Sturmian bounds for Be₂H₆¹³⁺ as a piece of the simple cubic lattice

Nuclei 1–8, of charges 1, 1, 1, 1, 1, 1, 4, 4, are fixed at (0,0,0), (0,0,1), (0,1,0), (1,0,1), (1,1,0), (1,1,1), (1,2,0) and (2,1,1), in units of 0.5. An electron in ℝ³, at distances r₁, …, r₈ from them, has H = −½Δ − 1/r₁ − … − 1/r₆ − 4/r₇ − 4/r₈ in atomic units. We enclose its ground energy E.

Bounds are rounded outwards (lower ones down, upper ones up), and the ratios Mv/v up for E's lower bound and down for its upper one. Gaps and percentages of −E come from the printed bounds.

The point group C₂ makes the sites within {1,2}, {3,4}, {5,6} and {7,8} equivalent. The table gives the distances Rᵢⱼ, the potential of the other charges Zⱼ, and ⟨H⟩ (rounded up) in each nucleus's own 1s orbital. Distances, overlaps and matrices are shown rounded, but used unrounded.
site | to 1 | to 2 | to 3 | to 4 | to 5 | to 6 | to 7 | to 8 | Σ Zⱼ/Rᵢⱼ | 1s energy
1 | 0 | 0.5 | 0.5 | 0.707 | 0.707 | 0.866 | 1.12 | 1.22 | 14.8 | −10.1
3 | 0.5 | 0.707 | 0 | 0.866 | 0.5 | 0.707 | 0.707 | 1.12 | 17.2 | −10.7
5 | 0.707 | 0.866 | 0.5 | 0.707 | 0 | 0.5 | 0.5 | 0.707 | 21.6 | −11.6
7 | 1.12 | 1.22 | 0.707 | 1.12 | 0.5 | 0.707 | 0 | 0.866 | 12.1 | −19.8
Site 7 gives E ≤ −19.8, and merging all 14 units of charge gives E ≥ −98.

In the inner product of −½Δ + k²/2, k/rᵢ = Σₙ Pᵢₙ/n, where Pᵢₙ projects on the n² Sturmians of shell n about site i (hydrogen orbitals, all with exponent k). So H ≥ −k²/2 exactly when K = Σ ZᵢPᵢₙ/n is at most k (Birman–Schwinger). Past shell N, replacing 1/n by 1/(N+1) raises K and gives a lower bound on E, while replacing it by 0 gives an upper bound. As Σₙ Pᵢₙ = 1, either leaves a finite matrix.

For N = 1, K ≤ 7 + ½Σ ZᵢPᵢ₁, and that sum's nonzero eigenvalues are those of Mᵢⱼ = S(Rᵢⱼ)Zⱼ, with the overlap S(R) = (1+kR)e^(−kR). For a positive v, the top one lies between the least and greatest (Mv)ᵢ/vᵢ (Collatz–Wielandt). At k = 9.1, S(0.5) = 0.059, S(0.707) = 0.012, S(0.866) = 0.0034 and the rest are under 0.0005. Here are M, with its columns summed over equivalent sites, and a v:
M | 1,2 | 3,4 | 5,6 | 7,8 | v | Mv/v
1 | 1.059 | 0.071 | 0.015 | 0.002 | 1 | 1.147
3 | 0.071 | 1.003 | 0.071 | 0.049 | 1 | 1.194
5 | 0.015 | 0.071 | 1.059 | 0.282 | 1 | 1.427
7 | 0.001 | 0.012 | 0.071 | 4.013 | 1 | 4.097
So K ≤ 7 + 4.097/2 ≤ 9.1, and E ≥ −41.405.
For the upper bound, K ≥ Σ ZᵢPᵢ₁. At k = 4.6, S(0.5) = 0.331, S(0.707) = 0.164, S(0.866) = 0.093, S(1.12) = 0.036 and S(1.22) = 0.024. Here are M, with its columns summed over equivalent sites, and a v:
M | 1,2 | 3,4 | 5,6 | 7,8 | v | Mv/v
1 | 1.331 | 0.495 | 0.257 | 0.238 | 0 | –
3 | 0.495 | 1.093 | 0.495 | 0.801 | 0 | –
5 | 0.257 | 0.495 | 1.331 | 1.981 | 1 | 5.293
7 | 0.060 | 0.200 | 0.495 | 4.371 | 2 | 4.618
So K reaches 4.618 ≥ 4.6, and E ≤ −10.58.

More shells, with k tuned, give these bounds in interval arithmetic. Only functions invariant under C₂ are needed, as the ground state is positive.
N | functions | tail 14/(N+1) | lower | upper | gap/(−E) | time
1 | 4 | 7 | −40.6 | −11.0 | 135% | 30 ms
2 | 20 | 14/3 | −27.7 | −15.2 | 57% | 20 ms
3 | 56 | 7/2 | −23.8 | −18.9 | 22% | 20 ms
4 | 120 | 14/5 | −22.7 | −20.7 | 9.1% | 40 ms
6 | 364 | 2 | −22.16 | −21.64 | 2.4% | 0.1 s
8 | 816 | 14/9 | −22.05 | −21.80 | 1.1% | 0.5 s
10 | 1540 | 14/11 | −22.01 | −21.87 | 0.64% | 2.1 s
From N = 6 to 10 the gap falls like N^−2.6. The upper bound passes site 7's −19.8 by N = 4. An uncertified Ritz calculation in 416 Gaussians gives −21.95.

A cut only misprices the weight beyond it. Here, uncertified, are the N = 10 trial state's weights ⟨Pᵢₙ⟩ in percent, the Gaussians' ⟨1/rᵢ⟩ = −∂E/∂Zᵢ, and the same derivative of the N = 2 lower bound.
site | n=1 | 2 | 3 | 4 | 5 | 6 | n>6 | ⟨1/rᵢ⟩ | at N=2
1 | 0.5 | 4.1 | 15.9 | 30.3 | 26.7 | 9.2 | 13.3 | 1.01 | 2.28
3 | 3.1 | 15.7 | 32.5 | 26.5 | 9.3 | 4.2 | 8.7 | 1.36 | 2.32
5 | 19.2 | 40.4 | 25.5 | 7.1 | 3.2 | 1.5 | 3.1 | 2.18 | 2.57
7 | 32.6 | 23.7 | 21.1 | 13.3 | 4.3 | 1.6 | 3.4 | 2.46 | 4.57
So ⟨−½Δ⟩ ≈ −21.95 + 2×1.01 + 2×1.36 + 2×2.18 + 8×2.46 ≈ 6.8. Cutting only some sites from 8 shells to 2 drops the lower bound from −22.05 to −23.47 for {7,8} (6.5% of −E), −23.14 for {1,2} (5.0%), −22.71 for {3,4} (3.0%) and −22.30 for {5,6} (1.1%).

Changing the charge of {5,6}, at N = 8:
charge | E
0.25 | [−18.95, −18.66]
0.5 | [−19.95, −19.68]
0.75 | [−20.98, −20.72]
1 | [−22.05, −21.80]
1.25 | [−23.15, −22.92]
1.5 | [−24.29, −24.07]
E is concave in it, with slope −2⟨1/r₅⟩. So the chords from 1 to 0.25 and 1.5 prove 1.9 ≤ ⟨1/r₅⟩ ≤ 2.49.